A ladder of bounds on the lowest ¹A₁, ³A₁ and ³B₂ levels of LiHeH₂⁵⁺ (T shape, R = 1.25 bohr)

Two electrons move in the continuum around fixed nuclei: H(1), H(2) and He are each a distance R from Li, with H(1) and H(2) opposite and He at right angles to them, where R = 1.25. In atomic units Ĥ = h₁ + h₂ + 1/r₁₂, with h = −∇²/2 − 3/r_Li − 1/r_H(1) − 1/r_H(2) − 2/r_He. Energies omit the nuclear repulsion, 2·3/1.25 + 6/1.25 + 2·2/1.7678 + 1/2.5 ≈ 12.263. The point group is C2v, with Li at (0, 0, −0.36), H(1) at (0, 1.25, −0.36), H(2) at (0, −1.25, −0.36) and He at (0, 0, 0.89). In each of the sectors ¹A₁ (totally symmetric), ³A₁ and ³B₂ (transforming like y), the levels are E₀ ≤ E₁ ≤ …, with each multiplet counted once. Enclose E₀.

Bounds are rounded outwards (lower ones and ρ down, upper ones up). Percentage gaps come from the printed numbers.

The simplest bound unites the centres. With the hydrogen-like g_A = −∇²/2 − 7/r_A, h = (3/7)g_Li + (1/7)g_H(1) + (1/7)g_H(2) + (2/7)g_He, so dropping the repulsion and filling each g's shells gives at least −49 for singlets (1s²) and −30.625 for triplets (1s 2s). The states of h below −1.09 are counted by the eigenvalues above 1 of its Birman–Schwinger kernel. Expanding that in 2024 Sturmians, with a bound on the rest, shows that eigenvalue number 31 is at most 0.98, so there are only 30: 13×a₁ + 7×b₂ + 7×b₁ + 3×a₂. Gaussian orbitals |i⟩ approximate those, and 4×a₁ + 2×b₂ + 2×b₁ + a₂ more allow for correlation. Bounds on their residuals prove h ≥ Σ eᵢ|i⟩⟨i| − 1.09(1 − P), where P projects on all 39. These are the main ones used below, with their radius about the centre of charge, their mean inverse distance from each kind of centre (which shows where they sit) and their e:

orbital | √⟨r²⟩ | ⟨1/r_Li⟩ | ⟨1/r_H(1)⟩ | ⟨1/r_He⟩ | e
1a₁ | 0.652 | 2.92 | 0.80 | 0.89 | −7.763
2a₁ | 1.07 | 1.08 | 0.60 | 2.11 | −5.229
1b₂ | 1.28 | 0.97 | 1.00 | 0.70 | −4.217
3a₁ | 1.6 | 0.99 | 0.91 | 0.58 | −3.515
4a₁ | 1.6 | 0.87 | 0.67 | 0.81 | −2.889
2b₂ | 1.8 | 0.65 | 0.63 | 0.74 | −2.606
5a₁ | 1.9 | 0.64 | 0.58 | 0.63 | −2.407
3b₂ | 2.5 | 0.59 | 0.55 | 0.47 | −2.133

¹A₁ has 17·18/2 (a₁⊗a₁) + 9·10/2 (b₂⊗b₂) + 9·10/2 (b₁⊗b₁) + 4·5/2 (a₂⊗a₂) = 253 configurations. ³A₁ has 17·16/2 (a₁⊗a₁) + 9·8/2 (b₂⊗b₂) + 9·8/2 (b₁⊗b₁) + 4·3/2 (a₂⊗a₂) = 214 configurations. ³B₂ has 17·9 (a₁⊗b₂) + 9·4 (b₁⊗a₂) = 189 configurations. Without repulsion a configuration has its bare energy, the sum of its e. A state with an electron outside P is only known to lie above −7.763 − 1.09 = −8.853, a ceiling on every bound from these orbitals. Bazley's projection restores part of the repulsion: by Cauchy–Schwarz, 1/r₁₂ is at least the operator that is (Q r₁₂ Q)⁻¹ on a set Q of configurations and 0 elsewhere, so that replacement lowers every level.

Alone in Q, a configuration is lifted by 1/⟨r₁₂⟩, which is less than its true ⟨1/r₁₂⟩, while the others stay at their bare energies. The lowest few are:

sector | configuration | bare | ⟨r₁₂⟩ | bare + 1/⟨r₁₂⟩ | ⟨1/r₁₂⟩
¹A₁ | (1a₁)² | −7.763 − 7.763 = −15.526 | 0.7522 | −14.20 | 1.82
¹A₁ | 1a₁ 2a₁ | −7.763 − 5.229 = −12.992 | 1.201 | −12.16 | 1.12
¹A₁ | 1a₁ 3a₁ | −7.763 − 3.515 = −11.278 | 1.524 | −10.62 | 0.913
¹A₁ | 1a₁ 4a₁ | −7.763 − 2.889 = −10.652 | 1.507 | −9.99 | 0.878
³A₁ | 1a₁ 2a₁ | −7.763 − 5.229 = −12.992 | 1.379 | −12.27 | 0.819
³A₁ | 1a₁ 3a₁ | −7.763 − 3.515 = −11.278 | 1.568 | −10.64 | 0.733
³A₁ | 1a₁ 4a₁ | −7.763 − 2.889 = −10.652 | 1.558 | −10.01 | 0.765
³A₁ | 1a₁ 5a₁ | −7.763 − 2.407 = −10.170 | 1.880 | −9.64 | 0.616
³B₂ | 1a₁ 1b₂ | −7.763 − 4.217 = −11.980 | 1.385 | −11.26 | 0.840
³B₂ | 1a₁ 2b₂ | −7.763 − 2.606 = −10.369 | 1.821 | −9.82 | 0.635
³B₂ | 1a₁ 3b₂ | −7.763 − 2.133 = −9.896 | 2.365 | −9.47 | 0.533
³B₂ | 2a₁ 1b₂ | −5.229 − 4.217 = −9.446 | 1.655 | −8.84 | 0.693

With Q made of all configurations of the lowest orbitals (32 s in all), each sector's first two levels are bounded as follows:

orbitals | size of Q in ¹A₁ | E₀ ≥ | E₁ ≥ | size of Q in ³A₁ | E₀ ≥ | E₁ ≥ | size of Q in ³B₂ | E₀ ≥ | E₁ ≥
1 | 1 | −14.197 | −12.992 | 0 | −12.992 | −11.278 | 0 | −11.980 | −10.369
2 | 3 | −14.164 | −12.103 | 1 | −12.268 | −11.278 | 0 | −11.980 | −10.369
3 | 4 | −14.158 | −12.103 | 1 | −12.268 | −11.278 | 2 | −11.257 | −10.369
4 | 5 | −14.154 | −12.102 | 1 | −12.268 | −11.278 | 2 | −11.257 | −10.369
6 | 12 | −14.111 | −12.087 | 6 | −12.251 | −10.638 | 4 | −11.244 | −10.369
9 | 21 | −14.109 | −12.083 | 12 | −12.250 | −10.638 | 10 | −11.241 | −9.896
13 | 34 | −14.098 | −12.056 | 21 | −12.238 | −10.632 | 21 | −11.219 | −9.815
30 | 153 | −14.079 | −12.042 | 123 | −12.229 | −10.611 | 112 | −11.210 | −9.797
34 | 199 | −14.058 | −12.027 | 165 | −12.222 | −10.603 | 156 | −11.195 | −9.780
39 | 253 | −13.983 | −11.975 | 214 | −12.202 | −10.584 | 189 | −11.188 | −9.779

For a normalized ψ of K symmetrized correlated Gaussians, λ = ⟨Ĥ⟩ is an upper bound and r = (Ĥ − λ)ψ is the residual. If λ < ρ ≤ E₁, then (Ĥ − E₀)(Ĥ − ρ) ≥ 0, which gives Temple's E₀ ≥ λ − ‖r‖²/(ρ − λ). Even with half its kinetic energy, h is certified to stay above −13.2. So with T the electrons' kinetic energy and any s > 0, Ĥ + c ≥ (T + s)/2 for c = 26.4 + s/2. Dividing the product by Ĥ + c discounts the residual's short wavelengths, and gives the weighted bound E₀ ≥ λ − μ(ρ + c)/(ρ − λ) for a certified μ ≥ 2⟨r|(T + s)⁻¹|r⟩. Both norms are rounded up far enough to cover the rounding of λ.

¹A₁ has ρ = −11.975, s = 5 and c = 28.9:

K | λ | ‖r‖² | μ | Temple's bound | weighted bound | seconds
4 | −13.750 | 25.5 | 0.200 | −28.2 | −15.658 | 0.2
8 | −13.832 | 17.8 | 0.0740 | −23.42 | −14.507 | 0.3
16 | −13.858 | 8.57 | 0.0164 | −18.41 | −14.006 | 0.8
32 | −13.8644 | 4.10 | 0.00303 | −16.04 | −13.8916 | 1.7
64 | −13.86552 | 1.72 | 0.000357 | −14.776 | −13.86872 | 5.1
128 | −13.865646 | 0.746 | 3.39×10⁻⁵ | −14.261 | −13.865950 | 17
256 | −13.8656574 | 0.360 | 4.09×10⁻⁶ | −14.057 | −13.8656941 | 67

In the last row ρ − λ = 1.8906574, so the weighted bound subtracts 4.09×10⁻⁶·16.925/1.8906574 ≤ 0.0000367.

³A₁ has ρ = −10.584, s = 5 and c = 28.9:

K | λ | ‖r‖² | μ | Temple's bound | weighted bound | seconds
4 | −12.060 | 22.4 | 0.199 | −27.3 | −14.530 | 0.2
8 | −12.144 | 14.8 | 0.0680 | −21.64 | −12.943 | 0.5
16 | −12.172 | 9.63 | 0.0189 | −18.24 | −12.390 | 1.2
32 | −12.1802 | 3.97 | 0.00336 | −14.67 | −12.2188 | 2.9
64 | −12.18150 | 1.50 | 0.000420 | −13.121 | −12.18632 | 7.5
128 | −12.181659 | 0.809 | 4.57×10⁻⁵ | −12.689 | −12.182183 | 21
256 | −12.1816749 | 0.315 | 5.83×10⁻⁶ | −12.379 | −12.1817418 | 72

In the last row ρ − λ = 1.5976749, so the weighted bound subtracts 5.83×10⁻⁶·18.316/1.5976749 ≤ 0.0000669.

³B₂ has ρ = −9.779, s = 5 and c = 28.9:

K | λ | ‖r‖² | μ | Temple's bound | weighted bound | seconds
4 | −11.066 | 16.1 | 0.136 | −23.6 | −13.087 | 0.1
8 | −11.137 | 10.4 | 0.0517 | −18.80 | −11.865 | 0.3
16 | −11.159 | 5.89 | 0.0143 | −15.43 | −11.358 | 0.9
32 | −11.1653 | 3.09 | 0.00285 | −13.40 | −11.2047 | 1.8
64 | −11.16643 | 1.56 | 0.000436 | −12.30 | −11.17244 | 5.1
128 | −11.166598 | 0.446 | 6.29×10⁻⁵ | −11.489 | −11.167465 | 18
256 | −11.166618 | 0.276 | 1.03×10⁻⁵ | −11.366 | −11.166760 | 80

In the last row ρ − λ = 1.387618, so the weighted bound subtracts 1.03×10⁻⁵·19.121/1.387618 ≤ 0.000142.

Here are the lower bounds together. In brackets is each one's gap to the best upper bound, relative to the ionization energy (the ion's ground energy, from a separate trial function, less this level's upper bound: −7.761 + 13.865 = 6.104 for ¹A₁, −7.761 + 12.181 = 4.420 for ³A₁, −7.761 + 11.166 = 3.405 for ³B₂).

method | ¹A₁ | ³A₁ | ³B₂
united centres | −49 (576%) | −30.625 (417%) | −30.625 (571%)
bare | −15.526 (27%) | −12.992 (18%) | −11.980 (24%)
Bazley, one configuration | −14.197 (5.4%) | −12.268 (2.0%) | −11.258 (2.7%)
Bazley, 39 orbitals | −13.983 (1.9%) | −12.202 (0.46%) | −11.188 (0.63%)
Temple | −14.057 (3.1%) | −12.379 (4.5%) | −11.366 (5.9%)
weighted | −13.8656941 (0.00060%) | −12.1817418 (0.0015%) | −11.166760 (0.0042%)
E₀ ∈ | [−13.8656941, −13.8656574] | [−12.1817418, −12.1816749] | [−11.166760, −11.166618]

³A₁ − ¹A₁ is in [1.6839156, 1.6840192], and the first row whose bound on ³A₁ proves that order is "bare". ³B₂ − ¹A₁ is in [2.6988974, 2.6990761], and the first row whose bound on ³B₂ proves that order is "bare". Adding at least 12.262 for the centres puts ¹A₁ above −1.604, at least 5.618 above separated ground-state Li⁺ + He²⁺ + H⁺ + H⁺ (at most −(3 − 5/16)² ≤ −7.222, by a screened 1s² trial function). Adding at least 12.262 for the centres puts ³A₁ above 0.080, at least 6.580 above separated ground-state Li²⁺ + He⁺ + H⁺ + H⁺ (−9/2 − 2 = −6.5). The lowest triplet is ³A₁, as the same methods give ³B₂ ≥ −11.166760, ³B₁ ≥ −10.633 and ³A₂ ≥ −9.546. The last trial functions have these means, which are not bounds (Σ runs over the electrons, and equivalent centres are averaged):

state | kinetic energy | r₁₂ | 1/r₁₂ | Σ1/r_Li | Σ1/r_H(1) | Σ1/r_He
¹A₁ | 7.114 | 0.899 | 1.494 | 5.160 | 1.581 | 1.917
³A₁ | 7.529 | 1.44 | 0.781 | 3.922 | 1.388 | 2.975
³B₂ | 6.013 | 1.49 | 0.778 | 3.749 | 1.778 | 1.576